From DQG towards DQG+T1+T2, one inequality at a time: HBCl⁻ with Cl–B–H at 120°, (6e, 6o)

The model geometry is Cs, with these bond lengths in Å: B–Cl 1.93; B–H 1.27. Angle: H–B–Cl 97°. From there the angle Cl–B–H is set to 120°. H is the Coulomb Hamiltonian of 6 electrons in the 6 natural orbitals of a ¹A′ CASSCF/cc-pVDZ solution, with 9 inner orbitals (7 a′, 2 a″) kept full. This finite model is defined by its integrals in double precision, and its lower bounds say nothing about the continuum.

Orbitals (Cs labels; main atomic weights):
1 (a′): σ(B–Cl); Cl 3p 76%, B 2p 16%
2 (a′): σ(B–H); H 1s 54%, B 2p 28%
3 (a′): on B; B 2s 49%, B 2p 47%
4 (a″): B 2pπ
5 (a′): σ*(B–H); H 1s 36%, B 2p 31%, B 2s 22%
6 (a′): σ*(B–Cl); B 2p 59%, Cl 3p 15%, non-valence 12%

The determinant Φ with occupations |222000⟩ lies at −484.6924 hartree. E is H's lowest singlet eigenvalue, in millihartree (mEh) from there, and −E will be called the correlation energy. Starting from the DQG lower bound, how much does each short violated inequality of type T1 or T2 buy?

Energy bounds are rounded outwards (lower ones down, upper ones up). The gaps and percentages that follow come from the printed numbers.

⟨H⟩ is linear in the one- and two-electron density matrices (the moments), so its minimum under conditions that every state obeys is a lower bound, here certified in interval arithmetic. The minimizing moments are called the optimum. With annihilators a, occupations n = a†a and their total N, ⟨B†B⟩ ≥ 0 for any linear combination B of monomials aa (D), a†a† (Q) or a†a (G). For aaa (T1) or a†aa (T2), the three-electron terms cancel in ⟨B†B + BB†⟩ ≥ 0. The moments are spin-invariant, and obey the sum rules ⟨X(N − 6)⟩ = ⟨XS_z⟩ = 0 for X = 1 or a†a.

Full CI (100 ¹A′ functions) gives a state Ψ with the leading weights |222000⟩ 0.923, |220200⟩ 0.057, |202020⟩ 0.0073, |022002⟩ 0.0037, |022011⟩ 0.0022, |202011⟩ 0.0012 and occupations 1.985, 1.979, 1.880, 0.117, 0.024, 0.016. Ψ proves E ≤ −47.8945 and is numerically exact, so a lower bound's gap to that is its own slack. DQG gives E ≥ −52.21, a gap of 9.0% of the correlation energy, and DQG+T1+T2 gives E ≥ −47.9255 (0.065%, in 0.5 s). Each step below finds a few monomials that expose a violation in the last optimum, imposes the condition on all their combinations (a small block of its matrix), and minimizes again. Progress is given as a share of the way from DQG to DQG+T1+T2. Moments are uncertified, and those of the DQG optimum include the occupations 1.981, 1.975, 1.869, 0.130, 0.026, 0.019.

Step 1. The optimum violates T2 on orbitals 3 [on B], 5 [σ*(B–H)] and 6 [σ*(B–Cl)]. Take B₁ = a†₅↓a₅↑a₃↑ and B₂ = a†₅↓a₆↑a₃↑ (braces are anticommutators).
rounded mean of | Ψ | DQG
{B₁†, B₁} = n₃↑n₅↑(1−n₅↓) + (1−n₃↑)(1−n₅↑)n₅↓ = n₅↓ + n₃↑n₅↑ − n₃↑n₅↓ − n₅↑n₅↓ | 0.0026 | 0.0022
{B₂†, B₂} = n₃↑(1−n₅↓)n₆↑ + (1−n₃↑)n₅↓(1−n₆↑) | 0.0051 | −0.0004
{B₁†, B₂} = [n₃↑(1−n₅↓) − (1−n₃↑)n₅↓]a†₅↑a₆↑ = (n₃↑ − n₅↓)a†₅↑a₆↑ | −0.0019 | −0.0033
The last column's −0.0004 for B₂ is already impossible, and the cross term makes it worse. For B = B₁ + B₂, ⟨B†B + BB†⟩ = 0.0022 − 0.0004 − 2×0.0033 = −0.0048, against 0.0039 in Ψ. Then E ≥ −52.13, up by 0.08, and 1.9% of the way.

Step 2. The optimum violates T1 on orbitals 3 [on B], 4 [B 2pπ] and 6 [σ*(B–Cl)]. Take B₁ = a₆↓a₆↑a₄↑ and B₂ = a₄↑a₃↓a₃↑.
rounded mean of | Ψ | after step 1
{B₁†, B₁} = n₄↑n₆↑n₆↓ + (1−n₄↑)(1−n₆↑)(1−n₆↓) = 1 − n₄↑ − n₆↑ − n₆↓ + n₄↑n₆↑ + n₄↑n₆↓ + n₆↑n₆↓ | 0.9320 | 0.9339
{B₂†, B₂} = n₃↑n₃↓n₄↑ + (1−n₃↑)(1−n₃↓)(1−n₄↑) | 0.0013 | 0.0003
{B₁†, B₂} = [n₄↑ + (1−n₄↑)]a†₆↑a†₆↓a₃↓a₃↑ = a†₆↑a†₆↓a₃↓a₃↑ | −0.0308 | −0.0466
In the last column the cross term's size exceeds the Cauchy–Schwarz limit √(0.9339×0.0003) = 0.0167. For B = B₁ + 13B₂, ⟨B†B + BB†⟩ = 0.9339 + 169×0.0003 − 26×0.0466 = −0.2270, against 0.3509 in Ψ. Then E ≥ −51.96, up by 0.17, and 5.8% of the way.

Step 3. The optimum violates T2 on orbitals 2 [σ(B–H)], 3 [on B] and 4 [B 2pπ]. Take B₁ = a†₂↓a₄↓a₃↑ and B₂ = a†₂↓a₄↓a₂↑.
rounded mean of | Ψ | after step 2
{B₁†, B₁} = (1−n₂↓)n₃↑n₄↓ + n₂↓(1−n₃↑)(1−n₄↓) = n₂↓ − n₂↓n₃↑ − n₂↓n₄↓ + n₃↑n₄↓ | 0.0014 | 0.0024
{B₂†, B₂} = n₂↑(1−n₂↓)n₄↓ + (1−n₂↑)n₂↓(1−n₄↓) | 0.0011 | 0.0002
{B₁†, B₂} = [(1−n₂↓)n₄↓ − n₂↓(1−n₄↓)]a†₃↑a₂↑ = −(n₂↓ − n₄↓)a†₃↑a₂↑ | −0.0003 | −0.0029
In the last column the cross term's size exceeds the Cauchy–Schwarz limit √(0.0024×0.0002) = 0.0007. For B = B₁ + B₂, ⟨B†B + BB†⟩ = 0.0024 + 0.0002 − 2×0.0029 = −0.0032, against 0.0019 in Ψ. Then E ≥ −51.88, up by 0.08, and 7.7% of the way.

Step 4. The optimum violates T2 on orbitals 2 [σ(B–H)], 3 [on B] and 5 [σ*(B–H)]. Take B₁ = a†₂↓a₅↑a₃↑ and B₂ = a†₃↓a₅↑a₂↑.
rounded mean of | Ψ | after step 3
{B₁†, B₁} = (1−n₂↓)n₃↑n₅↑ + n₂↓(1−n₃↑)(1−n₅↑) = n₂↓ − n₂↓n₃↑ − n₂↓n₅↑ + n₃↑n₅↑ | 0.0664 | 0.0688
{B₂†, B₂} = n₂↑(1−n₃↓)n₅↑ + (1−n₂↑)n₃↓(1−n₅↑) | 0.0013 | −0.0003
{B₁†, B₂} = −[n₅↑ + (1−n₅↑)]a†₃↑a†₃↓a₂↓a₂↑ = −a†₃↑a†₃↓a₂↓a₂↑ | −0.0039 | −0.0082
The last column's −0.0003 for B₂ is already impossible, and the cross term makes it worse. For B = B₁ + 5B₂, ⟨B†B + BB†⟩ = 0.0688 − 25×0.0003 − 10×0.0082 = −0.0207, against 0.0599 in Ψ. Then E ≥ −51.84, up by 0.04, and 8.6% of the way.

Step 5. The optimum violates T1 on orbitals 2 [σ(B–H)], 3 [on B], 5 [σ*(B–H)] and 6 [σ*(B–Cl)]. Take B₁ = a₆↑a₃↑a₂↑ and B₂ = a₅↑a₃↑a₂↑.
rounded mean of | Ψ | after step 4
{B₁†, B₁} = n₂↑n₃↑n₆↑ + (1−n₂↑)(1−n₃↑)(1−n₆↑) = 1 − n₂↑ − n₃↑ − n₆↑ + n₂↑n₃↑ + n₂↑n₆↑ + n₃↑n₆↑ | 0.0057 | 0.0033
{B₂†, B₂} = n₂↑n₃↑n₅↑ + (1−n₂↑)(1−n₃↑)(1−n₅↑) | 0.0019 | 0.0013
{B₁†, B₂} = [n₂↑n₃↑ − (1−n₂↑)(1−n₃↑)]a†₆↑a₅↑ = −(1 − n₂↑ − n₃↑)a†₆↑a₅↑ | −0.0030 | −0.0033
In the last column the cross term's size exceeds the Cauchy–Schwarz limit √(0.0033×0.0013) = 0.0021. For B = B₁ + B₂, ⟨B†B + BB†⟩ = 0.0033 + 0.0013 − 2×0.0033 = −0.0020, against 0.0016 in Ψ. Then E ≥ −51.81, up by 0.03, and 9.3% of the way.

Step 6. The optimum violates T1 on orbitals 1 [σ(B–Cl)], 3 [on B], 4 [B 2pπ], 5 [σ*(B–H)] and 6 [σ*(B–Cl)]. Take B₁ = a₅↓a₄↑a₁↑ and B₂ = a₆↓a₄↑a₃↑.
rounded mean of | Ψ | after step 5
{B₁†, B₁} = n₁↑n₄↑n₅↓ + (1−n₁↑)(1−n₄↑)(1−n₅↓) = 1 − n₁↑ − n₄↑ − n₅↓ + n₁↑n₄↑ + n₁↑n₅↓ + n₄↑n₅↓ | 0.0056 | 0.0041
{B₂†, B₂} = n₃↑n₄↑n₆↓ + (1−n₃↑)(1−n₄↑)(1−n₆↓) | 0.0007 | 0.0003
{B₁†, B₂} = [n₄↑ + (1−n₄↑)]a†₁↑a†₅↓a₆↓a₃↑ = a†₁↑a†₅↓a₆↓a₃↑ | −0.0009 | −0.0023
In the last column the cross term's size exceeds the Cauchy–Schwarz limit √(0.0041×0.0003) = 0.0011. For B = B₁ + 2B₂, ⟨B†B + BB†⟩ = 0.0041 + 4×0.0003 − 4×0.0023 = −0.0039, against 0.0048 in Ψ. Then E ≥ −51.78, up by 0.03, and 10% of the way.

Step 7. The optimum violates T1 on orbitals 1 [σ(B–Cl)], 3 [on B], 5 [σ*(B–H)] and 6 [σ*(B–Cl)]. Take B₁ = a₆↑a₃↑a₁↑ and B₂ = a₆↑a₅↑a₁↑.
rounded mean of | Ψ | after step 6
{B₁†, B₁} = n₁↑n₃↑n₆↑ + (1−n₁↑)(1−n₃↑)(1−n₆↑) = 1 − n₁↑ − n₃↑ − n₆↑ + n₁↑n₃↑ + n₁↑n₆↑ + n₃↑n₆↑ | 0.0010 | 0.0002
{B₂†, B₂} = n₁↑n₅↑n₆↑ + (1−n₁↑)(1−n₅↑)(1−n₆↑) | 0.0001 | 0.0000
{B₁†, B₂} = [n₁↑n₆↑ − (1−n₁↑)(1−n₆↑)]a†₃↑a₅↑ = −(1 − n₁↑ − n₆↑)a†₃↑a₅↑ | −0.0001 | −0.0010
In the last column B₂ has a mean square of about zero, which by Cauchy–Schwarz leaves no room for such a cross term. For B = B₁ + B₂, ⟨B†B + BB†⟩ = 0.0002 + 0.0000 − 2×0.0010 = −0.0018, against 0.0009 in Ψ. Then E ≥ −51.75, up by 0.03, and 11% of the way.

Step 8. The optimum violates T2 on orbitals 1 [σ(B–Cl)], 2 [σ(B–H)] and 6 [σ*(B–Cl)]. Take B₁ = a†₂↓a₆↓a₁↑ and B₂ = a†₁↓a₆↓a₁↑.
rounded mean of | Ψ | after step 7
{B₁†, B₁} = n₁↑(1−n₂↓)n₆↓ + (1−n₁↑)n₂↓(1−n₆↓) = n₂↓ − n₁↑n₂↓ + n₁↑n₆↓ − n₂↓n₆↓ | 0.0030 | 0.0022
{B₂†, B₂} = n₁↑(1−n₁↓)n₆↓ + (1−n₁↑)n₁↓(1−n₆↓) | 0.0009 | 0.0006
{B₁†, B₂} = −[n₁↑n₆↓ − (1−n₁↑)(1−n₆↓)]a†₁↓a₂↓ = (1 − n₁↑ − n₆↓)a†₁↓a₂↓ | −0.0012 | −0.0019
In the last column the cross term's size exceeds the Cauchy–Schwarz limit √(0.0022×0.0006) = 0.0011. For B = B₁ + B₂, ⟨B†B + BB†⟩ = 0.0022 + 0.0006 − 2×0.0019 = −0.0010, against 0.0015 in Ψ. Then E ≥ −51.69, up by 0.06, and 12% of the way.

Some later steps, taken in the same way:
step | type | the block's lowest eigenvalue | E ≥ | of the way | gap over −E
10 | T2 | −0.00071 | −51.61 | 14% | 7.8%
15 | T1 | −0.00090 | −51.49 | 17% | 7.5%
20 | T2 | −0.00081 | −51.26 | 22% | 7.0%
30 | T2 | −0.00054 | −51.04 | 27% | 6.6%
40 | T2 | −0.00020 | −50.91 | 30% | 6.3%

At step 10, withdrawing the block of step 1, 2, 3, 4, 5, 6, 7 or 8 would cost under 0.01, 0.16, 0.08, 0.04, 0.03, 0.01, 0.02 or 0.06 mEh. After step 40, the whole matrices still have an eigenvalue of −0.0035 in T1 and −0.0067 in T2.